Casimir bounds for Mn₁₀ as a 10-site fragment of the face-centred cubic lattice

Sites 1, 6 are Mn³⁺ (s = 2); sites 2, 3, 4, 5, 7, 8, 9, 10 are Mn⁴⁺ (s = 3/2). H = Σ J Sᵢ·Sⱼ over 17 bonds (model values, cm⁻¹):
J = 60 on 1–4, 4–6, 6–8
J = 40 on 2–7, 4–8, 9–10
J = 20 on 2–6, 6–7
J = 10 on 2–3, 2–4, 2–5, 3–5, 3–7, 4–7, 5–7, 8–9, 8–10
Bound E₀, the lowest of its 1,638,400 energies, by splitting H into solvable pieces.

Bounds are rounded outwards (lower ones down, upper ones up). Gaps, the slack and its shares come from the printed numbers.

If H is a sum of pieces, E₀ is at least the sum of their lowest eigenvalues. S(A) sums the spins on the sites A, so S(A)² = Σ s(s+1) + 2Σ Sᵢ·Sⱼ. Two such spins of sizes a and b, coupled to c (written a ⊗ b → c), have S(A)·S(B) = [c(c+1) − a(a+1) − b(b+1)]/2. Images are under the 8 symmetries generated by (3 5), (2 7) and (9 10).

Minimizing each bond, E₀ ≥ −3×60×(3/2)×(2 + 1) − 9×10×(3/2)×(3/2 + 1) − 2×20×(3/2)×(2 + 1) − 3×40×(3/2)×(3/2 + 1) = −1777.5. That would need S₂·S(3…7) = −4×3.75 − 4.5 = −19.5, below its minimum −13.5.

A star is a site with some of its neighbours. A linear program shares the couplings among stars:
  10 S₂·S(3,6,7) ≥ −10×(3/2)×(5 + 1) = −90; likewise S₂·S(5,6,7), S₇·S(2,3,6) and S₇·S(2,5,6)
  10 S₄·S(1,2,6) ≥ −10×(3/2)×(11/2 + 1) = −97.5; likewise S₄·S(1,6,7)
  40 S₄·S(1,6,8) ≥ −40×(3/2)×(11/2 + 1) = −390
  10 S₉·S(8,10) ≥ −10×(3/2)×(3 + 1) = −60; likewise S₁₀·S(8,9)
  10 S₃·S₅ ≥ −10×(3/2)×(3/2 + 1) = −37.5
  60 S₆·S₈ ≥ −60×(3/2)×(2 + 1) = −270
  20 S₉·S₁₀ ≥ −20×(3/2)×(3/2 + 1) = −75
Pairs in several pieces get their full J: 40 + 2×10 = 60 on 1–4, 4–6; 2×10 = 20 on 2–6; 4×10 = 40 on 2–7; 20 + 2×10 = 40 on 9–10 (and pairs equivalent by symmetry). So E₀ ≥ −4×90 − 2×97.5 − 390 − 2×60 − 37.5 − 270 − 75 = −1447.5. No weights do better: ⟨Sᵢ·Sⱼ⟩ = −4 on 1–4; −2.25 on 2–3, 2–4, 2–5, 3–7, 4–7, 4–8, 5–7, 8–9, 8–10; −3 on 2–6, 6–7; −3.75 on 2–7, 3–5, 9–10; −3.5 on 4–6; −4.5 on 6–8 obeys all such inequalities at this energy. But it makes S(2,4,6,7)² = 17.25 + 2×(−2×2.25 − 2×3 − 3.75 − 3.5) = −18.25, below its minimum 0.75.

Adding triangles and tetrahedra:
  5 S(2,3,5,7)² ≥ 0
  5 S(2,4,6,7)² ≥ 5×(1/2)×(3/2) = 3.75
  5 S(2,6,7)² ≥ 0
  10 S₄·S(1,6) ≥ −10×(3/2)×(4 + 1) = −75
  20 S(4,6,8)² ≥ 0
  5 S(8,9,10)² ≥ 5×(1/2)×(3/2) = 3.75
  50 S₁·S₄ ≥ −50×(3/2)×(2 + 1) = −225
  10 S₂·S₇ ≥ −10×(3/2)×(3/2 + 1) = −37.5
  20 S₆·S₈ ≥ −20×(3/2)×(2 + 1) = −90
  30 S₉·S₁₀ ≥ −30×(3/2)×(3/2 + 1) = −112.5
Pairs in several pieces get their full J: 50 + 10 = 60 on 1–4; 2×10 = 20 on 2–6; 4×10 = 40 on 2–7; 40 + 2×10 = 60 on 4–6; 40 + 20 = 60 on 6–8; 30 + 10 = 40 on 9–10. Subtract the squares' s(s+1) terms, 100×3.75 + 30×6 = 555. So E₀ ≥ 3.75 − 75 + 3.75 − 225 − 37.5 − 90 − 112.5 − 555 = −1087.5. Bicliques such as S(2,7)·S(3,4,5,6) gain nothing.

S(A)², S(B)² and S(A)·S(B) commute, so mixed pieces are solvable too, bonded or not:
  10 S₄·S(1,2,6,7) + 2 S(1,2,6,7)² is least at 3/2 ⊗ 3 → 3/2: 10×(−6) + 2×12 = −36
  −4 S₁·S(2,6,7) + 4 S(2,6,7)² is least at 2 ⊗ 1 → 3: −4×2 + 4×2 = 0
  5 S(2,3,5,7)² ≥ 0
  40 S₄·S(1,6,8) + 9 S(1,6,8)² is least at 3/2 ⊗ 5/2 → 1: 40×(−5.25) + 9×8.75 = −131.25
  −18 S₁·S(6,8) + 21 S(6,8)² is least at 2 ⊗ 1/2 → 5/2: −18×1 + 21×0.75 = −2.25
  10 S₄·S(1,6) ≥ −10×(3/2)×(4 + 1) = −75
  8 S₆·S(2,7) + 9 S(2,7)² is least at 2 ⊗ 1 → 1: 8×(−3) + 9×2 = −6
  10 S₈·S(9,10) + 20 S(9,10)² is least at 3/2 ⊗ 0 → 3/2: 10×0 + 20×0 = 0
Pairs in several pieces get their full J: 4 − 4 = 0 on 1–2; 40 + 2×10 = 60 on 1–4, 4–6; 18 + 4 − 4 − 18 = 0 on 1–6; 18 − 18 = 0 on 1–8; 2×8 + 4 = 20 on 2–6; 18 + 10 + 8 + 4 = 40 on 2–7; 42 + 18 = 60 on 6–8. Subtract the squares' s(s+1) terms, 120×3.75 + 47×6 = 732. So E₀ ≥ −36 − 131.25 − 2.25 − 75 − 6 − 732 = −982.5.

Any state's mean energy bounds E₀ from above. A collinear state with 2, 3, 4, 8, 9 down frustrates 2–3, 2–4, 4–8, 5–7, 6–7, 8–9 and gives −3×180 − 2×90 − 60 − 5×22.5 + 4×22.5 + 60 + 90 = −652.5. In a coupled state Sᵢ acts as gᵢS(A) (projection theorem), with g = 1 at first. Joining A to B adds the energy K times the product S(A)·S(B), where K = Σ J gᵢgⱼ over the bonds between them:
  S₃ with S₅, 3/2 ⊗ 3/2 → 0: product (0 − 3.75 − 3.75)/2 = −3.75, K = 10, energy −37.5.
  S₂ with S₇, 3/2 ⊗ 3/2 → 0: product (0 − 3.75 − 3.75)/2 = −3.75, K = 40, energy −150.
  S₉ with S₁₀, 3/2 ⊗ 3/2 → 0: product (0 − 3.75 − 3.75)/2 = −3.75, K = 40, energy −150.
  S₆ with S₈, 2 ⊗ 3/2 → 1/2: product (0.75 − 6 − 3.75)/2 = −4.5, K = 60, energy −270; g scales by (6 − 4.5)/0.75 = 2 and −1.
  S₁ with S(6,8), 2 ⊗ 1/2 → 5/2: product (8.75 − 6 − 0.75)/2 = 1, K = 0, energy 0; g scales by (6 + 1)/8.75 = 4/5 and 1/5.
  S(1,6,8) with S₄, 5/2 ⊗ 3/2 → 1: product (2 − 8.75 − 3.75)/2 = −5.25, K = 60×(4/5) + 60×(2/5) + 40×(−1/5) = 64, energy −336.
So E₀ ≤ −37.5 − 2×150 − 270 − 336 = −943.5, with S = 1 carried by S(1,4,6,8).

method | certified E₀ | relative gap to −952.17
17 bonds | ≥ −1777.50 | 87%
+ 110 stars | ≥ −1447.50 | 52%
+ 12 triangles and tetrahedra | ≥ −1087.50 | 14%
+ 18 bicliques | ≥ −1087.50 | 14%
8 pieces as above | ≥ −982.50 | 3.2%
best mixed pieces found (0.7 s) | ≥ −969.02 | 1.8%
SDP, ⟨O†O⟩ ≥ 0 for O linear in the spins (24 moments, <0.1 s) | ≥ −1064.09 | 12%
SDP, O quadratic (390 moments, 0.3 s) | ≥ −953.93 | 0.18%
collinear | ≤ −652.50 | 31%
coupled | ≤ −943.50 | 0.91%
matrix-product state (6 multiplets kept, S = 1, 2 s) | ≤ −952.17 | 0

Uncertified ⟨Sᵢ·Sⱼ⟩, averaged over images, in the matrix-product state (coupled state in brackets): −4.07 (−4.20) on 1–4, 0.00 (0.00) on 2–3, 0.00 (0.00) on 2–4, 0.00 (0.00) on 2–6, −3.75 (−3.75) on 2–7, −3.75 (−3.75) on 3–5, −2.94 (−2.10) on 4–6, 1.77 (1.05) on 4–8, −4.41 (−4.50) on 6–8, 0.00 (0.00) on 8–9, −3.75 (−3.75) on 9–10. The last split's slack, −952.17 + 982.5 = 30.33, divides among its pieces by how far their means in that state (from unrounded correlations) exceed their minima:
piece | mean | minimum | share with images
−4 S₁·S(2,6,7) + 4 S(2,6,7)² | 11.6 | 0 | 38%
8 S₆·S(2,7) + 9 S(2,7)² | 0.0 | −6 | 20%
−18 S₁·S(6,8) + 21 S(6,8)² | 3.2 | −2.25 | 18%
10 S₄·S(1,6) | −70.2 | −75 | 16%
10 S₄·S(1,2,6,7) + 2 S(1,2,6,7)² | −33.8 | −36 | 7%
40 S₄·S(1,6,8) + 9 S(1,6,8)² | −131.08 | −131.25 | 1%
5 S(2,3,5,7)² | 0 | 0 | 0%
10 S₈·S(9,10) + 20 S(9,10)² | 0 | 0 | 0%